Lehmann's bounds on two ¹A′ levels of BeLiHe⁷⁺ (isosceles triangle with apex angle 120°, R = 0.8 bohr)

Two electrons move in the continuum around fixed nuclei: Be and Li are each a distance R from He, at an angle of 120°, where R = 0.8. In atomic units Ĥ = h₁ + h₂ + 1/r₁₂, with h = −∇²/2 − 4/r_Be − 2/r_He − 3/r_Li. Energies omit the nuclear repulsion, 6/0.8 + 8/0.8 + 12/1.386 ≈ 26.16. The point group is Cs, with Be at (0.62, 0, 0), He at (−0.12, −0.30, 0) and Li at (−0.75, 0.20, 0). In the sector ¹A′ (totally symmetric), the levels are E₀ ≤ E₁ ≤ …, with each multiplet counted once. Enclose the lowest few together.

Energy bounds are rounded outwards (lower ones and ρ down, upper ones up), and certified gaps are rounded up. The height above E₀ and its percentage come from the printed bounds.

The states of h below −1.94 are counted by the eigenvalues above 1 of its Birman–Schwinger kernel. Expanding that in 1950 Sturmians, with a bound on the rest, shows that eigenvalue number 30 is at most 0.983, so there are only 29: 19×a′ + 10×a″. Gaussian orbitals |i⟩ approximate those, and 8×a′ + 4×a″ more allow for correlation. Bounds on their residuals prove h ≥ Σ eᵢ|i⟩⟨i| − 1.94(1 − P), where P projects on all 41. These are the main ones used below, with their radius about the centre of charge, their mean inverse distance from each kind of centre (which shows where they sit) and their e:

orbital | √⟨r²⟩ | ⟨1/r_Be⟩ | ⟨1/r_He⟩ | ⟨1/r_Li⟩ | e
1a′ | 0.682 | 3.65 | 1.53 | 0.85 | −12.961
2a′ | 0.789 | 1.28 | 1.70 | 2.54 | −10.310
3a′ | 0.860 | 1.27 | 2.10 | 1.70 | −7.475
4a′ | 1.0 | 1.23 | 1.11 | 1.13 | −5.894
5a′ | 1.4 | 1.09 | 0.84 | 0.68 | −4.987

Without repulsion a configuration has its bare energy, the sum of its e. A state with an electron outside P is only known to lie above −12.961 − 1.94 = −14.901, a ceiling on every bound from these orbitals. Bazley's projection restores part of the repulsion: by Cauchy–Schwarz, 1/r₁₂ is at least the operator that is (Q r₁₂ Q)⁻¹ on a set Q of configurations and 0 elsewhere, so that replacement lowers every level.

Alone in Q, a configuration is lifted by 1/⟨r₁₂⟩, which is less than its true ⟨1/r₁₂⟩, while the others stay at their bare energies. The lowest few are:

sector | configuration | bare | ⟨r₁₂⟩ | bare + 1/⟨r₁₂⟩ | ⟨1/r₁₂⟩
¹A′ | (1a′)² | −12.961 − 12.961 = −25.922 | 0.6143 | −24.29 | 2.26
¹A′ | 1a′ 2a′ | −12.961 − 10.310 = −23.271 | 1.043 | −22.31 | 1.37
¹A′ | (2a′)² | −10.310 − 10.310 = −20.620 | 0.8415 | −19.43 | 1.68
¹A′ | 1a′ 3a′ | −12.961 − 7.475 = −20.436 | 1.029 | −19.46 | 1.38
¹A′ | 1a′ 4a′ | −12.961 − 5.894 = −18.855 | 1.073 | −17.92 | 1.28
¹A′ | 1a′ 5a′ | −12.961 − 4.987 = −17.948 | 1.330 | −17.20 | 1.02
¹A′ | 2a′ 3a′ | −10.310 − 7.475 = −17.785 | 0.8493 | −16.61 | 1.67

That projection supplies a ρ ≤ Eₙ. Take the lowest n Ritz functions ψ of K correlated Gaussians, with upper bounds λ and residuals r = (Ĥ − λ)ψ. If their matrix of (Ĥ − x)(Ĥ − ρ) has k negative eigenvalues, then at least k levels lie between x and ρ, so Eₙ₋ₖ > x. That is Lehmann's bound. Even with half its kinetic energy, h is certified to stay above −23. So with T the electrons' kinetic energy and any s > 0, Ĥ + c ≥ (T + s)/2 for c = 46 + s/2. Dividing the product by Ĥ + c gives a weighted bound, in which (ρ + c)μ takes the place of ‖r‖² when x is near λ, for a certified μ ≥ 2⟨r|(T + s)⁻¹|r⟩. For comparison, "one by one" estimates the gap from applying that to single functions from the top down, each taking as its ρ the better of the result for the level above and Bazley's bound on it.

¹A′ has 27·28/2 (a′⊗a′) + 14·15/2 (a″⊗a″) = 483 configurations. With Q made from the lowest orbitals:

orbitals | size of Q | E₀ ≥ | E₁ ≥ | E₂ ≥
1 | 1 | −24.295 | −23.271 | −20.620
2 | 3 | −24.236 | −22.201 | −20.436
3 | 6 | −24.218 | −22.153 | −19.397
4 | 7 | −24.214 | −22.153 | −19.395
6 | 16 | −24.173 | −22.119 | −19.384
9 | 31 | −24.162 | −22.103 | −19.362
13 | 55 | −24.158 | −22.101 | −19.343
29 | 245 | −24.140 | −22.087 | −19.323
35 | 366 | −24.082 | −22.051 | −19.277
41 | 483 | −24.016 | −22.006 | −19.230

Take n = 2, ρ = −19.23, s = 10 and c = 51. In brackets is each Ritz value's gap to its weighted lower bound, with both rounded outwards:

K | λ₀ | λ₁ | seconds
8 | −23.670 (3.602) | −21.582 (4.063) | 0.5
16 | −23.812 (0.777) | −21.796 (1.956) | 1
32 | −23.849 (0.197) | −21.876 (0.445) | 1.8
64 | −23.859 (0.033) | −21.891 (0.077) | 3.9
128 | −23.8613 (0.0040) | −21.8935 (0.0097) | 13
256 | −23.86155 (0.00048) | −21.8938 (0.0014) | 41

At K = 256, the certified gaps compare with the estimates from the matrix's diagonal alone:

level | ‖r‖²/(ρ − λ) | unweighted gap | μ(ρ + c)/(ρ − λ) | weighted gap | one by one
E₀ | 1.99/4.63155 ≈ 0.43 | 0.43 | 6.81×10⁻⁵·31.77/4.63155 ≈ 0.00047 | 0.00048 | 0.0010
E₁ | 2.46/2.6638 ≈ 0.92 | 0.93 | 0.000110·31.77/2.6638 ≈ 0.0013 | 0.0014 | 0.0013

level | leading configurations (uncertified) | best enclosure | height above E₀
E₀ | (1a′)² 93%, 1a′ 2a′ 5% | [−23.86203, −23.86155] | —
E₁ | 1a′ 2a′ 90%, (1a′)² 5% | [−21.8952, −21.8938] | [1.96635, 1.96823] (±0.048%)